Confining the equilibrium size of ³A₂″ in two electrons on four charges 3/4 (centred triangle)

Two electrons move in the continuum around fixed point charges: X(2), X(3) and X(4) form an equilateral triangle, at a distance R from X(1) at its centre. In atomic units Ĥ = h₁ + h₂ + 1/r₁₂ + C/R, with h = −∇²/2 − (3/4)/r_X(1) − (3/4)/r_X(2) − (3/4)/r_X(3) − (3/4)/r_X(4). Here C/R is the centres' exact repulsion, so C is 3·(9/16)/1 + 3·(9/16)/1.732 ≈ 2.662. The point group is D3h, with X(1) at (0, 0, 0)R, X(2) at (1.00, 0, 0)R, X(3) at (−0.50, 0.87, 0)R and X(4) at (−0.50, −0.87, 0)R. E(R) is the lowest level in ³A₂″ (transforming like z). Where is its minimum, with the shape held fixed?

Bounds are rounded outwards (lower ones down, upper ones up), C is rounded down in the bound for small R, and each chord's constant term comes from its rounded slope. Gaps and the percentage come from the printed numbers, and the gaps are rounded up.

At each size, h is replaced by certified lower bounds on its levels, and 1/r₁₂ by the smaller (Q r₁₂ Q)⁻¹ on a set Q of orbital pairs. That is Bazley's lower bound on E, and it also gives a ρ below the next level. A normalized ψ of K correlated Gaussians gives the upper bound λ, with residual r = (Ĥ − λ)ψ. For a shift c that makes Ĥ + c positive, (Ĥ − E)(Ĥ − ρ)/(Ĥ + c) ≥ 0. This weighted form of Temple's inequality puts E within the gap μ(ρ + c)/(ρ − λ) of λ, for a certified μ ≥ ⟨r|(Ĥ + c)⁻¹|r⟩, rounded up far enough to cover the rounding of λ. An uncertified scan with a small basis locates the well and guides the choice of sizes. At R = 3.1, where ρ = −0.373 and c = 2.132:

K | λ | weighted gap
8 | −0.4713 | 0.00384·1.759/0.0983 ≤ 0.0688
16 | −0.4729 | 0.000749·1.759/0.0999 ≤ 0.0132
32 | −0.47323 | 0.000111·1.759/0.10023 ≤ 0.00195
64 | −0.473271 | 1.47×10⁻⁵·1.759/0.100271 ≤ 0.000258
128 | −0.4732763 | 2.30×10⁻⁶·1.759/0.1002763 ≤ 0.0000404

The well's lowest upper bound is U = −0.4732763, at R = 3.1. Other sizes, each with its own c, can do with fewer Gaussians where they lie well above that:

R | Bazley | ρ | K | λ | weighted gap | best lower bound L | seconds
1.5 | −0.2978 | −0.072 | 8 | −0.2923 | 0.00416·2.854/0.2203 ≤ 0.0539 | −0.2978 | 14
2.55 | −0.4693 | −0.319 | 64 | −0.464526 | 1.26×10⁻⁵·1.888/0.145526 ≤ 0.000164 | −0.464690 | 44
2.95 | −0.4774 | −0.367 | 128 | −0.4727928 | 2.79×10⁻⁶·1.781/0.1057928 ≤ 0.0000470 | −0.4728398 | 120
3.04 | −0.4774 | −0.370 | 128 | −0.4732095 | 3.43×10⁻⁶·1.765/0.1032095 ≤ 0.0000587 | −0.4732682 | 110
3.1 | −0.4777 | −0.373 | 128 | −0.4732763 | 2.30×10⁻⁶·1.759/0.1002763 ≤ 0.0000404 | −0.4733167 | 120
3.16 | −0.4771 | −0.376 | 128 | −0.4731923 | 3.26×10⁻⁶·1.732/0.0971923 ≤ 0.0000581 | −0.4732504 | 110
3.3 | −0.4766 | −0.381 | 128 | −0.4724936 | 2.99×10⁻⁶·1.723/0.0914936 ≤ 0.0000564 | −0.4725500 | 110
3.9 | −0.4674 | −0.395 | 64 | −0.464321 | 1.95×10⁻⁵·1.673/0.069321 ≤ 0.000471 | −0.464792 | 43
6.3 | −0.4291 | −0.430 | 32 | −0.417 | no bound | −0.4291 | 17
13 | −0.3955 | −0.397 | 32 | −0.369 | no bound | −0.3955 | 44

Scaling lengths by R turns R²Ĥ into a kinetic energy plus R times a fixed potential, so R²E is concave and lies above its chords. Between sizes a and b, R²(E − U) is therefore at least its own chord less |U|(R − a)(b − R). Give each size with L > U the reach w = R√((L − U)/|U|), rounded down. By Cauchy–Schwarz, E stays above U between two sizes whose reaches add up to more than the step between them:

R | L − U | w | w + next w, against the step
1.5 | 0.1754763 | 0.913 | 1.256 > 1.05
2.55 | 0.0085863 | 0.343 | 0.4325 > 0.4
2.95 | 0.0004365 | 0.0895 | 0.102 > 0.09
3.04 | 0.0000081 | 0.0125 | —
3.1 | −0.0000404 | no reach | —
3.16 | 0.0000259 | 0.0233 | 0.1523 > 0.14
3.3 | 0.0007263 | 0.129 | 0.651 > 0.6
3.9 | 0.0084843 | 0.522 | 2.442 > 2.4
6.3 | 0.0441763 | 1.92 | 7.18 > 6.7
13 | 0.0777763 | 5.26 | —

For small R, uniting the centres and dropping the electrons' repulsion (1s 2s, charge 3) gives E ≥ −5.625 + 2.6617/R, which is at least −0.31 up to R = 0.5. Its reach there is 0.293, and 1.206 > 1 joins it to R = 1.5. Over R ≤ 13, then, E is lowest between R = 3.04 and 3.16 (±1.9%), which proves a local minimum. The chords there, rounded down to R²E ≥ 4.4836946 − 2.9136349R and 4.6024048 − 2.9519285R, keep E above −0.473342 and −0.473334, so that minimum is in [−0.473342, −0.4732763]. Reaching R = 13 from there costs at least 0.0777763. The minimum is at least 0.089158 above separated centres with one 1s electron on a charge 3/4 and one 1s electron on another charge 3/4 (−9/32 − 9/32 = −0.5625). Bazley's bounds alone first exceed U at R = 2.55 and 3.9, going outwards.